Laser alignment of dichlorofluoroborane at 30 GW/cm²

Treat dichlorofluoroborane (SMILES FB(Cl)Cl) as a rigid rotor with polarizabilities 8.02, 6.01 and 4.97 Å³ along its principal axes of inertia a, b and c (B3LYP/def2-TZVPPD), in a linearly polarized, nonresonant laser. With no angular momentum about the polarization, a state is a function of the polarization's direction n = (x, y, z) in that frame. In GHz, with L = −i n×∇ on the unit sphere, rounded rotational constants, a coupling of 0.3163 per Å³·GW/cm² and an isotropic shift dropped,

H = 7.06 L_x² + 3.1 L_y² + 2.15 L_z² − 28.9x² − 9.9y².

Ignoring nuclear spin, bound the ground level E, the distance δ to the lowest level that is odd under n → −n, and the alignment ⟨x²⟩. All claims are about this model, not about experiment.

Bounds, including derived ones, are rounded outwards (lower ones down, upper ones up). Percentages come from the printed numbers.

Write X = x², Y = y² and Z = z², so that X + Y + Z = 1. Since ‖(iL_x − w·yz)ψ‖² ≥ 0, L_x² ≥ w(Z − Y) − w²YZ for any real w, and cyclically for the other axes. The choices w = (−0.273, 2.374, −2.356) give

7.06 L_x² ≥ −1.92738(Z − Y) − 0.52617474YZ,
3.1 L_y² ≥ 7.3594(X − Z) − 17.4712156ZX,
2.15 L_z² ≥ −5.0654(Y − X) − 11.9340824XY,

so H ≥ U ≈ −16.475X − 13.038Y − 9.287Z − 0.526YZ − 17.471ZX − 11.934XY. A quadratic on a triangle is lowest at a corner, or at a stationary point of an edge or of the inside. The corners give −16.475, −13.038 and −9.287, and the stationary points −17.988 at (0.706, 0, 0.294) and −17.988 at (0.644, 0.356, 0). Hence E ≥ −17.99, where the potential alone gives −28.9.

The table shows what each square is worth, with the other w's optimized again. If the w's add to zero, U is the local energy of the exponential of a quadratic form, as in Barta's method. Slack is the distance to the best upper bound below, −16.5712310, relative to the zero-point energy 12.3.

choice | bound | slack
all three free | −17.99 | 12%
sum zero: (−0.164, 2.43, −2.266) | −18.01 | 12%
without 7.06 L_x² | −18.05 | 12%
without 3.1 L_y² | −21.58 | 41%
without 2.15 L_z² | −20.10 | 29%

Here the third free parameter gains almost nothing over Barta's form.

From above, |x|² has ⟨x²⟩ = 5/7 and energy 5.25·4/3 − 28.9·5/7 − 9.9/7, so E ≤ −15.05, too high by 12% of the zero-point energy. To converge, keep the spherical harmonics of one parity up to degree J (Ritz's upper bound), and among the rest replace the potential by −28.9. That lowers H and leaves only degree J + 2 coupled, while higher degrees lie above 2.15(J + 4)(J + 5) − 28.9.

J (even, odd) | E | odd level | δ | time
0, 1 | [−20.2, −12.9] | [−16.2, −14.0] | [−3.3, 6.2] | 10 ms
2, 3 | [−16.62, −16.42] | [−15.425, −15.399] | [0.99, 1.23] | 10 ms
4, 5 | [−16.5714, −16.5702] | [−15.420341, −15.420266] | [1.1498, 1.1512] | 10 ms
6, 7 | [−16.5712329, −16.5712310] | [−15.420334447, −15.420334369] | [1.15089, 1.15090] | 20 ms

This passes the three squares at J = 2. Without the laser δ would be 5.25, so it is now 0.22 of that. E is concave in the coefficient 28.9 of −x², with slope −⟨x²⟩. It is at least −16.38503 at 28.6 and −16.75829 at 29.2, and at most −16.57123 midway. So (−16.38503 + 16.57123)/0.3 ≤ ⟨x²⟩ ≤ (−16.57123 + 16.75829)/0.3, and the a axis of dichlorofluoroborane has 0.6206 ≤ ⟨x²⟩ ≤ 0.6236. The last Ritz state has means (0.622, 0.196, 0.182) for (X, Y, Z), uncertified.

Gaps and ratios use the printed bounds unless stated. Intermediate decimals and uncertified values are each rounded from full precision.